A nonomino in the magnetic field B = 2

· · ■ ·
■ ■ ■ ■
■ ■ ■ ·
· ■ · ·

These unit squares have the origin at the picture's lower left corner. Bound the lowest eigenvalue λ₁ of the continuum (−i∇ − A)², with curl A = B and hard walls.

Bounds, including that on |A|, are rounded outwards (lower ones down, upper ones up). Percentages come from the printed bounds.

The flux is 2×9/2π = 2.86 quanta. Take A = B(−0.5y + 1, 0.5x − 1).

hull corner | A/B | squared
(2, 0) | (1, 0) | 1
(4, 2) | (0, 1) | 1
(4, 3) | (−0.5, 1) | 1.25
(3, 4) | (−1, 0.5) | 1.25
(2, 4) | (−1, 0) | 1
(0, 3) | (−0.5, −1) | 1.25
(0, 1) | (0.5, −1) | 1.25
(1, 0) | (1, −0.5) | 1.25

So |A| ≤ 1.12B, and by the triangle inequality no √λₙ moves faster than 1.12 per unit of B. If the bound so carried for level n exceeds Ritz value n − 1, Lehmann–Goerisch restores tight lower bounds below n. Each step thus spends at least one level. At B = 0, where Lehmann–Goerisch starts the chain from Liu's bound on a higher level, 3.1204 ≤ λ₁ ≤ 3.1209. Each row carries one bound to the next field, checks it against the Ritz value below it, and encloses λ₁ there.

at the old B | new B | carried bound | Ritz | λ₁
λ₁₉ ≥ 37.78 | 0.18 | (√37.78 − 0.2016)² ≥ 35.34 | λ₁₈ ≤ 34.75 | 3.123 to 3.125
λ₁₈ ≥ 34.55 | 0.28 | (√34.55 − 0.112)² ≥ 33.24 | λ₁₇ ≤ 32.80 | 3.128 to 3.129
λ₁₆ ≥ 31.96 | 0.5 | (√31.96 − 0.2464)² ≥ 29.23 | λ₁₅ ≤ 28.75 | 3.145 to 3.147
λ₁₅ ≥ 28.58 | 0.54 | (√28.58 − 0.0448)² ≥ 28.10 | λ₁₄ ≤ 27.82 | 3.149 to 3.151
λ₁₄ ≥ 27.54 | 0.7 | (√27.54 − 0.1792)² ≥ 25.69 | λ₁₃ ≤ 25.29 | 3.169 to 3.171
λ₁₃ ≥ 25.13 | 0.78 | (√25.13 − 0.0896)² ≥ 24.23 | λ₁₂ ≤ 23.84 | 3.181 to 3.183
λ₁₂ ≥ 23.70 | 0.9 | (√23.70 − 0.1344)² ≥ 22.40 | λ₁₁ ≤ 22.18 | 3.201 to 3.203
λ₁₁ ≥ 22.01 | 1 | (√22.01 − 0.112)² ≥ 20.97 | λ₁₀ ≤ 20.82 | 3.220 to 3.222
λ₁₀ ≥ 20.74 | 1.24 | (√20.74 − 0.2688)² ≥ 18.36 | λ₉ ≤ 18.29 | 3.274 to 3.275
λ₉ ≥ 18.16 | 1.4 | (√18.16 − 0.1792)² ≥ 16.66 | λ₈ ≤ 16.41 | 3.316 to 3.317
λ₈ ≥ 16.38 | 1.54 | (√16.38 − 0.1568)² ≥ 15.13 | λ₇ ≤ 14.99 | 3.356 to 3.358
λ₇ ≥ 14.91 | 1.58 | (√14.91 − 0.0448)² ≥ 14.56 | λ₆ ≤ 14.39 | 3.368 to 3.370
λ₆ ≥ 14.25 | 1.86 | (√14.25 − 0.3136)² ≥ 11.98 | λ₅ ≤ 11.84 | 3.463 to 3.464
λ₅ ≥ 11.76 | 1.94 | (√11.76 − 0.0896)² ≥ 11.15 | λ₄ ≤ 10.98 | 3.492 to 3.494
λ₄ ≥ 10.89 | 2 | (√10.89 − 0.0672)² ≥ 10.45 | λ₃ ≤ 8.459 | 3.51580 to 3.51642

After 15 steps with 1861 quintic functions (5.5 s), 3.51580 ≤ λ₁ ≤ 3.51642, a width of 0.16% of the magnetic shift, which is about 3.51642 − 3.1204 = 0.39602. Also 5.789 ≤ λ₂ ≤ 5.792 and 8.450 ≤ λ₃ ≤ 8.459. The Landau bound λ₁ ≥ B reaches 57% of λ₁, and the diamagnetic bound, which is the field-free 3.1204, reaches 89%. Uncertified, the field-free state has the position covariance C ≈ [0.319, 0.035; 0.035, 0.175], so its shift B² det C/tr C ≈ 0.442 in the best linear gauge is 1.12 times the true one.